Delsarte–Yudin bounds for 110 particles on the sphere S³ with the Riesz repulsion 1/r²

N = 110 classical particles lie on the unit sphere in ℝ⁴, and r is the chord between two. The energy E sums 1/r² over all 5995 pairs, and E₀ is its minimum.

Bounds are rounded outwards (lower ones down, upper ones up) after allowing for numerical error, which can move even a round value. Gaps come from the printed bounds, and shares of the gap are rounded so that they add up.

With t = x·y = 1 − r²/2, a pair has f(t) = 1/(2 − 2t). The zonal polynomials of S³ are P₁ = t, P₂ = (4t² − 1)/3, P₃ = 2t³ − t, P₄ = (16t⁴ − 12t² + 1)/5, P₅ = (16t⁵ − 16t³ + 3t)/3, P₆ = (64t⁶ − 80t⁴ + 24t² − 1)/7, P₇ = 16t⁷ − 24t⁵ + 10t³ − t, … By the addition theorem, each structure factor S_k = 1 + (1/55) Σ_pairs P_k(t) is a sum of squares. For h = Σ c_k P_k,
E = 6050 c₀ − 55 h(1) + Σ_pairs (f − h) + 55 Σ_(k≥1) c_k S_k,
so E₀ ≥ 6050 c₀ − 55 h(1) if h ≤ f and c₁, c₂, … ≥ 0.

Where should h touch f? The uniform moments are ⟨t^j⟩ = 0, 1/4, 0, 1/8, 0, 5/64, 0, 7/128, 0, … If S₁ to S_m vanished, a particle's 109 partners would have Σ t^j = 110⟨t^j⟩ − 1 = −1, 53/2, −1, 51/4, −1, 243/32, −1, 321/64, −1, … up to j = m. Rule m, the Gauss or Radau quadrature for these sums, puts w partners at each root t of a polynomial. As f's derivatives are nonnegative, its Hermite interpolant there is an h ≤ f. Each has c_k ≥ 0, and proves E₀ ≥ 55 Σ w f. The last column is the rule's own 1 + Σ w P_(m+1)(t), which no real configuration can make negative. The table skips some m, and its entries are calculated from the unrounded t and w.
m | polynomial | t (w) | f(t) | lower bound | S_(m+1)
1 | 109t + 1 | −0.009 (109) | 0.4955 | 2970 | −35
2 | (t + 1)(72t − 17) | −1 (21.63), 0.236 (87.37) | 0.2500, 0.6545 | 3442 | −39
3 | 70t² + 2t − 17 | −0.507 (53.93), 0.479 (55.07) | 0.3317, 0.9592 | 3888 | −20
4 | (t + 1)(102t² − 30t − 17) | −1 (7.65), −0.287 (60.18), 0.581 (41.17) | 0.2500, 0.3885, 1.193 | 4092 | −22
6 | (t + 1)(144t³ − 42t² − 54t + 7) | −1 (3.52), −0.550 (35.31), 0.123 (47.8), 0.719 (22.36) | 0.2500, 0.3225, 0.5700, 1.780 | 4362 | −13
7 | 128t⁴ + 16t³ − 90t² − 6t + 7 | −0.816 (14.43), −0.333 (38.12), 0.265 (39.22), 0.758 (17.22) | 0.2754, 0.3751, 0.6807, 2.069 | 4432.9 | −8.4
8 | (t + 1)(560t⁴ − 128t³ − 336t² + 48t + 21) | −1 (1.86), −0.697 (21.04), −0.199 (37.79), 0.347 (33.7), 0.778 (14.61) | 0.2500, 0.2946, 0.4169, 0.7654, 2.256 | 4465.0 | −7.5
9 | 880t⁵ + 240t⁴ − 784t³ − 144t² + 129t + 9 | −0.876 (8.21), −0.535 (25), −0.067 (34.57), 0.413 (28.42), 0.792 (12.8) | 0.2666, 0.3256, 0.4688, 0.8521, 2.404 | 4483.4 | −3.5
10 | (t + 1)(3840t⁵ + 80t⁴ − 3200t³ − 48t² + 480t + 3) | −1 (0.96), −0.801 (11.87), −0.448 (25.7), −0.006 (32.09), 0.438 (26.13), 0.796 (12.24) | 0.2500, 0.2777, 0.3453, 0.4969, 0.8897, 2.451 | 4487.94 | 0.53
At m = 11, 608t⁶ + 672t⁵ − 480t⁴ − 560t³ + 60t² + 84t + 1 has a root outside (−1, 1). Rule 10 has S₁₂ = 11, S₁₃ = −0.61, S₁₄ = −4.0, S₁₅ = 0.27, S₁₆ = 1.7.

For an explicit h of degree 6, round the nodes to −1, −0.6, −0.6, 0.1, 0.1, 0.7, 0.7 (doubled where h is tangent). Calculated unrounded and shown to 5 decimals, f's divided differences are
order 0: 0.25, 0.3125, 0.3125, 0.55556, 0.55556, 1.66667, 1.66667
order 1: 0.15625, 0.19531, 0.34722, 0.61728, 1.85185, 5.55556
order 2: 0.09766, 0.21701, 0.3858, 2.05761, 6.17284
order 3: 0.10851, 0.24113, 1.28601, 6.85871
order 4: 0.12056, 0.80376, 4.28669
order 5: 0.40188, 2.67918
order 6: 1.33959
h = 0.25 + 0.15625(t + 1) + 0.09766(t + 1)(t + 0.6) + 0.10851(t + 1)(t + 0.6)² + 0.12056(t + 1)(t + 0.6)²(t − 0.1) + 0.40188(t + 1)(t + 0.6)²(t − 0.1)² + 1.33959(t + 1)(t + 0.6)²(t − 0.1)²(t − 0.7)
= 0.49764 + 0.54141t + 0.38486t² − 0.15003t³ + 0.56263t⁴ + 2.14335t⁵ + 1.33959t⁶
= 0.76884 + 1.13619 P₁ + 1.17027 P₂ + 0.99666 P₃ + 0.6991 P₄ + 0.40188 P₅ + 0.14652 P₆.
Here f − h = (t + 1)(t + 0.6)²(t − 0.1)²(t − 0.7)² f⁽⁷⁾(ξ)/5040 ≥ 0, h(1) = 5.319 and E₀ ≥ 4358.

Rule 10 violates S₁₃ ≥ 0. Linear programs go further, with h ≤ f proved in interval arithmetic.
degree | k > 10 held at S_k ≈ 0 | nearest shells t (w) with w ≥ 0.01, uncertified | lower bound | next S_k ≤ −0.002 (k ≤ 30) | seconds
13 | 13 | −0.005 (32.01), 0.438 (26.09), 0.796 (12.23) | 4487.98 | S₁₄ = −4.6 | 0.1
14 | 13, 14 | 0.037 (27.15), 0.446 (25.07), 0.797 (12.1) | 4488.75 | S₁₅ = −3.0 | 0.1
15 | 13, 14, 15 | 0.095 (20.23), 0.454 (23.93), 0.798 (11.99) | 4489.30 | S₁₆ = −3.8 | 0.1
16 | 13, 14, 15, 16 | 0.192 (13.75), 0.467 (21.71), 0.798 (11.86) | 4489.92 | S₁₇ = −2.9 | 0.1
30 | 13, 14, 15, 16, 17, 18, 21, 22, 25, 26, 27, 28 | 0.293 (12.75), 0.486 (17.79), 0.799 (11.72) | 4490.44 | – | 0.2

The best of 1000 numerical descents has, numerically, 57 kinds of site, with t from −1 to 0.840. Its verified energy gives 4490.44 ≤ E₀ ≤ 4494.79. Random positions average 5995, so the correlation energy (the amount that the upper bound saves) is 1500. Relative to the correlation energy, the gap is 102% at degree 1, 70% at 2, 40% at 3, 27% at 4, 8.9% at 6, 4.1% at 7, 2.0% at 8, 0.76% at 9, 0.46% at 10, 0.45% at 13, 0.40% at 14, 0.37% at 15, 0.32% at 16 and 0.29% at 30.

Of the remaining gap of 4.35, Σ (f − h) supplies 55.3% (all shares are uncertified, and from unrounded values). Here the trial's pairs are assigned to the relaxed optimum's nearest shell in t, for the first 7 of 12:
r | partners, relaxed | partners, trial | share of gap
0.634 | 11.7 | 12 | 51.8%
1.013 | 17.8 | 18.47 | 3.0%
1.189 | 12.8 | 12.64 | 0.4%
1.424 | 22.8 | 17.82 | 0.1%
1.506 | 4.97 | 10.85 | under 0.1%
1.629 | 10.6 | 9.71 | under 0.1%
1.742 | 14.8 | 11.78 | under 0.1%
The S_k supply 44.7%, with 14.1% from those that the next table leaves out. Forbidding P_k at degree 30 adds the last column to the relative gap. A 0 means zero within the solvers' tolerance.
k | c_k | relaxed S_k | trial S_k | share of gap | loss
1 | 1.32 | 0 | 5.0×10⁻⁶ | under 0.1% | 170%
2 | 1.52 | 0 | 0.00040 | 0.8% | 90%
8 | 0.260 | 0 | 0.016 | 5.2% | 3.5%
9 | 0.112 | 0 | 0.072 | 10.2% | 1.3%
10 | 0.0301 | 0 | 0.20 | 7.4% | 0.12%
11 | 0 | 3.0 | 3.4 | 0% | 0
12 | 0 | 6.1 | 4.6 | 0% | 0
13 | 0.0102 | 0 | 0.54 | 7.0% | 0.046%

No slack term can exceed the gap, so a ground state has every r ≥ 0.3 (by interval bounds on the last f − h; the trial's least is 0.565) and S₁ ≤ 4.35/(55c₁) ≤ 0.060, or |Σx| ≤ 2.6.